Bound states of a network with two attractive vertices and four leads

The wires are CD, GJ, IJ of length 1; BE, HI of length 2; AB, AC, CF, EG, FH of length 3. Half-infinite leads start at G, H, I and J. A continuous ψ has the energy ∫ψ′² + Σαψ(vertex)², with α = −1/2 at E and G; α = 0 at C, D, H, I and J; α = 1 at A and F; α = 2 at B. Count the levels λ = −κ² below the continuum, and bound them.

Bounds on λ and κ are rounded outwards (lower ones down, upper ones up), and for the supersolution κ coth κℓ is rounded down and κ/sinh κℓ up. Percentages and factors come from the printed bounds, and are rounded up.

For given vertex values, named after the vertices, the least energy is approached with ψ linear on the wires and nearly constant on the leads:

5A²/3 + 17B²/6 + 5C²/3 + D² + E²/3 + 5F²/3 + 5G²/6 + 5H²/6 + 3I²/2 + 2J² − 2AB/3 − 2AC/3 − BE − 2CD − 2CF/3 − 2EG/3 − 2FH/3 − 2GJ − HI − 2IJ
= (D − C)² + (5/3)(A − B/5 − C/5)² + (83/30)(B − 2C/83 − 15E/83)² + (149/249)(C − 3E/149 − 83F/149)² + (217/894)(E − 6F/217 − 298G/217)² + (964/651)(F − 3G/482 − 217H/964)² + (181/482)(G − H/181 − 482J/181)² + (549/724)(H − 362I/549 − 4J/549)² + (1285/1098)(I − 1102J/1285)² − (1958/1285)J².

With one negative square, there is exactly one negative level.

Cutting every wire at its midpoint lowers all levels, and forcing ψ = 0 at a vertex's neighbours raises the lowest. Either way, each attractive vertex is left at the centre of a star, whose κ solves one equation.

vertex | cut star | pinned star
E | κ[tanh(κ) + tanh(3κ/2)] = 1/2, κ ≤ 0.475 | unbound: Σ1/ℓ = 5/6 ≥ 1/2
G | κ[1 + tanh(κ/2) + tanh(3κ/2)] = 1/2, κ ≤ 0.314 | unbound: Σ1/ℓ = 4/3 ≥ 1/2

So λ₁ ≥ −0.226. No pinned star binds, though the network does.

For given vertex values, the least energy plus κ²∫ψ² is a quadratic form. Its matrix Q has the diagonal α + κ×(leads) + Σκ coth κℓ and the off-diagonals −κ/sinh κℓ. At κ = 0.17, (κ coth κℓ, κ/sinh κℓ) is (1.009, 0.996) for ℓ = 1; (0.519, 0.491) for ℓ = 2; (0.361, 0.320) for ℓ = 3. Rounded down and applied to (3, 10, 3, 3, 52, 3, 46, 12, 22, 31), Q gives

A: 1.722×3 − 0.320×(10 + 3) = 1.006
B: 2.880×10 − 0.320×3 − 0.491×52 = 2.308
C: 1.731×3 − 0.320×(3 + 3) − 0.996×3 = 0.285
D: 1.009×3 − 0.996×3 = 0.039
E: 0.380×52 − 0.491×10 − 0.320×46 = 0.13
F: 1.722×3 − 0.320×(3 + 12) = 0.366
G: 1.040×46 − 0.320×52 − 0.996×31 = 0.324
H: 1.050×12 − 0.320×3 − 0.491×22 = 0.838
I: 1.698×22 − 0.491×12 − 0.996×31 = 0.588
J: 2.188×31 − 0.996×(46 + 22) = 0.1

Such a positive vector with no negative row (a supersolution) makes Q positive semidefinite, so λ₁ ≥ −0.0289. In general Q has one negative pivot for each level below −κ². Take the pivots from A to J.

At κ = 0.159 they are 1.72, 2.81, 1.66, 0.412, 0.289, 1.56, 0.669, 0.968, 1.43, 0.0011, and at 0.158 the negative one is J's −0.0067, so −0.02529 ≤ λ₁ ≤ −0.02496.

Against that upper bound, κ² of the deepest cut star overstates the binding energy by at most a factor of 9.1, and the supersolution, with κ set just above the numerical ground state's, overstates it by at most 16%.

With R the inverse of the zero-energy form's matrix, changing one α by −1/Rᵥᵥ makes that form singular, and a level passes through zero.

vertex | α | Rᵥᵥ | the count becomes
A | 1 | 0.6920 | 2 for α < about −0.445
B | 2 | 364/979 | 2 for α < −251/364 ≈ −0.690
C | 0 | 1.896 | 2 for α < about −0.527
D | 0 | 2.896 | 2 for α < about −0.345
E | −1/2 | 320/979 | 2 for α < about −3.56
F | 1 | 133/178 | 2 for α < −45/133 ≈ −0.338
G | −1/2 | −2.002043 | 0 for α ≥ about −0.000510
H | 0 | 1.475 | 2 for α < about −0.678
I | 0 | 364/979 | 2 for α < −979/364 ≈ −2.69
J | 0 | −0.6563 | 0 for α ≥ about 1.52